Temple's bound for an excited level of Li₄HeH¹⁴⁺ as a piece of the face-centred cubic lattice

Nuclei 1–6, of charges 1, 3, 3, 3, 3, 2, are fixed at (0,0,0), (0,0,2), (0,1,1), (1,0,1), (1,1,2) and (2,2,2), in units of 1.5/√2. An electron in ℝ³, at distances r₁, …, r₆ from them, has H = −½Δ − 1/r₁ − 3/r₂ − 3/r₃ − 3/r₄ − 3/r₅ − 2/r₆ in atomic units. We enclose the lowest level E that transforms like x−y under Cs, about the centroid, from a trial function's mean ⟨H⟩ and variance σ².

Bounds are rounded outwards (lower ones down, upper ones up), and gaps come from the printed numbers. Each basis's ⟨H⟩ and Eckart's numerator are rounded up, and ρ and Eckart's denominator down.

The point group Cs makes the sites within {3,4} equivalent. The distances, which the sums use unrounded, are
site | to 1 | to 2 | to 3 | to 4 | to 5 | to 6 | others' charge/distance, summed
1 | 0 | 2.12 | 1.5 | 1.5 | 2.60 | 3.67 | 7.11
2 | 2.12 | 0 | 1.5 | 1.5 | 1.5 | 3 | 7.14
3 | 1.5 | 1.5 | 0 | 1.5 | 1.5 | 2.60 | 7.44
5 | 2.60 | 1.5 | 1.5 | 1.5 | 0 | 1.5 | 7.72
6 | 3.67 | 3 | 2.60 | 2.60 | 1.5 | 0 | 5.58

All trial functions below have E's symmetry. If ρ is at most the next level of that symmetry, then ⟨(H−E)(H−ρ)⟩ ≥ 0, so E ≥ ⟨H⟩ − σ²/(ρ − ⟨H⟩) once ⟨H⟩ < ρ. Birman–Schwinger with N Sturmian shells on each of the 6 sites and a bounded tail certifies these floors under the first three such levels:
N | lowest | second | third | time
2 | −24.5 | −15.3 | −15.2 | 50 ms
4 | −14.8 | −9.16 | −8.31 | 60 ms
6 | −12.6 | −8.23 | −7.51 | 0.2 s
8 | −12.0 | −8.05 | −7.38 | 0.5 s
11 | −11.78 | −7.986 | −7.344 | 4.3 s
So take ρ = −7.99.

As a first trial function u, add up
3e^(−rᵢ²) + 10e^(−5rᵢ²) + 6e^(−30rᵢ²) for i = 3, and its negative for i = 4.
With T = −½Δ and V = T − H, normalized u has ⟨T⟩ = 5.26, ⟨V⟩ = 16.71, ‖Tu‖² = 81.0, 2⟨Tu,Vu⟩ = 287.8 and ⟨V²⟩ = 358.9. So ⟨H⟩ is in [−11.45, −11.44] and σ² = ‖Hu‖² − ⟨H⟩² ≈ 81.0 − 287.8 + 358.9 − 131.0, from unrounded integrals, is at most 21.1, which gives E ≥ −11.45 − 21.1/3.45 ≥ −17.6.

Now give each site Gaussians with exponents 0.1×2.5ʲ, j = 0–32 for s, 0–16 for p, 0–7 for d and 2–5 for f, and keep their combinations of that symmetry; the interval integrals take 40 s. Temple uses the Ritz vector, and Lehmann's bound is Temple's maximized over the basis, which grows in j or in angular momentum, whichever gives the smaller σ². The split is the percentage of σ² within 0.04 of a site, from 0.04 to 0.4, and beyond 0.4 (uncertified).
basis | size | ⟨H⟩ | σ² ≤ | split | Temple | Lehmann | its gap/(−E)
s, j≤4 | 5 | −11.13 | 26.8 | 41/51/8 | −19.7 | −16.9 | 49%
s, j≤7 | 8 | −11.53 | 17.4 | 86/11/3 | −16.5 | −14.9 | 29%
s, j≤11 | 12 | −11.549 | 3.88 | 84/3/13 | −12.64 | −12.53 | 8.4%
s, j≤16 | 17 | −11.549 | 0.943 | 36/12/52 | −11.82 | −11.82 | 2.3%
sp, j≤16 | 136 | −11.650 | 0.409 | 81/2/17 | −11.77 | −11.76 | 0.94%
sp, j≤21 | 141 | −11.6506 | 0.111 | 31/6/63 | −11.681 | −11.675 | 0.21%
spd, j≤21 | 245 | −11.6568 | 0.0418 | 80/3/17 | −11.669 | −11.668 | 0.096%
spd, j≤26 | 250 | −11.65689 | 0.0122 | 31/10/59 | −11.6603 | −11.6596 | 0.023%
spdf, j≤26 | 326 | −11.65720 | 0.00451 | 77/5/18 | −11.6585 | −11.6584 | 0.010%
spdf, j≤32 | 332 | −11.657207 | 0.00134 | 22/18/60 | −11.65758 | −11.65750 | 0.0025%
In the last row Temple's bound is 0.00134/3.67 ≈ 0.00037 under ⟨H⟩, and beats the Sturmian floor −11.78.

Raising the top exponent from 61 to 2384 divides σ² by 4.5 and lifts Temple's bound by 3.9, while the unrounded ⟨H⟩ moves by 0.01.

Leaving out some of the 332 functions moves the two unrounded bounds as follows:
left out | ⟨H⟩ rises by | Lehmann falls by
j>11 | 4.9×10⁻⁵ | 0.22
exponents up to 0.25 | 1.4×10⁻⁶ | 5.0×10⁻⁶
p | 0.017 | 0.040
d | 0.0035 | 0.0054
f | 0.00032 | 0.0012
those on {1} | 1.6×10⁻⁵ | 8.4×10⁻⁵
those on {2} | 0.00050 | 0.00093
those on {3,4} | 1.6 | 1.3
those on {5} | 0.00071 | 0.00090
those on {6} | 5.8×10⁻⁷ | 1.9×10⁻⁶

The second level's floor from N = 2, −15.3, is under E itself and can't serve as ρ. With ρ = −9.16 from N = 4, Temple's last gap would be 0.00054 in place of 0.00037. Lehmann's method with two levels under ρ = −7.35 gives E ≥ −11.65746. Its floor for the second level of this symmetry, with the second Ritz value, puts that level in [−7.9613, −7.9555], which is [3.6959, 3.7020] above E. By Eckart's inequality, at most (⟨H⟩ − E)/(ρ − E) ≤ 0.00026/3.66 ≤ 7.2×10⁻⁵ of the last Ritz vector's squared norm lies outside the true state. Altogether −11.65746 ≤ E ≤ −11.657207.